A two-dimensional donor in a half disc with a Robin wall: local-energy bounds

In effective atomic units, H = −½∇² − 1/r acts in the 2D continuum region r < 1.5, 0 < φ < π, with ∂ψ/∂r = −½ψ at r = 1.5 and ψ = 0 on the flat part of the boundary. Bound E, the lowest level with the angular factor sin φ, from both sides. Levels are counted within that sector.

Bounds are rounded outwards (lower ones down, upper ones up). Gaps come from the printed numbers.

The angular factor is an eigenfunction of the angular Laplacian with eigenvalue −1. Put r = 1.5x and write the radial function as r f(x). On 0 < x < 1,
  Hf = [−2x f″ − 6f′ − 6f]/(9x).
The boundary condition is f′(1) = −(7/4)f(1). If f > 0 inside, E lies between the extremes of the local energy e = Hf/f (Barta). For e to stay finite, f needs f′(0) = −f(0) (the cusp).

For f = a₀ + a₁x + a₂x² that means a₀ + a₁ = 0 and 7a₀ + 11a₁ + 15a₂ = 0, so f = 15 − 15x + 4x². Then e = (26 − 24x)/(135 − 135x + 36x²), which is least at x = 1 and greatest near x = 0.15, so 1/18 ≤ E ≤ 0.194.

Degree 5 allows:
  f = 19195 − 19195x + 5651x² − 305x³ − 114x⁴ + 16x⁵,
  f′ = −19195 + 11302x − 915x² − 456x³ + 80x⁴,
  f″ = 11302 − 1830x − 1368x² + 320x³,
  9x·Hf = 24754x − 24756x² + 7302x³ − 436x⁴ − 96x⁵,
  e = (24754 − 24756x + 7302x² − 436x³ − 96x⁴)/(172755 − 172755x + 50859x² − 2745x³ − 1026x⁴ + 144x⁵).
Expand both polynomials in x^j(1 − x)^(5 − j):
j | numerator | denominator | ratio
0 | 24754 | 172755 | 0.1432896
1 | 99014 | 691020 | 0.1432867
2 | 155818 | 1087389 | 0.1432955
3 | 120474 | 840852 | 0.1432761
4 | 45684 | 318816 | 0.1432927
5 | 6768 | 47232 | 0.1432927
The denominators are positive, so f has no other zero and e is a weighted mean of the ratios. Rows 3 and 2, rounded outwards, prove 0.1432761 ≤ E ≤ 0.1432956. Subdivision sharpens that to 0.1432870 ≤ E ≤ 0.1432927, with e least near x = 0.65.

The next level in the sector is Δ ≈ 4.91 higher. Polynomials fitted to flatten e about a numerical solution's energy, checked exactly, give:
degree | lower | upper | gap/Δ | seconds
4 | 0.14290 | 0.14370 | 1.6e-4 | 0.007
6 | 0.14328847 | 0.14328934 | 1.8e-7 | 0.01

At E ≈ 0.14329 the eigenfunction's series begins 1 − x + 0.294x² − 0.0159x³ − 0.00592x⁴ + 8.00e-4 x⁵, and f/19195 begins 1 − x + 0.294x² − 0.0159x³ − 0.00594x⁴ + 8.34e-4 x⁵. The printed f of degree 5 has ⟨r⟩ ≈ 1.061, against 1.061 for the eigenfunction (both uncertified). Its bounds are 1.2e-6 Δ apart, while its mean energy agrees with E to 1e-8 Δ.

The sector's lowest level of H + g/r is concave in g, with slope ⟨1/r⟩. Local-energy bounds put it above 0.24908 at g = 0.1, above 0.03664 at g = −0.1 and below 0.14329 at g = 0. The two chords give 1.0579 ≤ ⟨1/r⟩ ≤ 1.0665.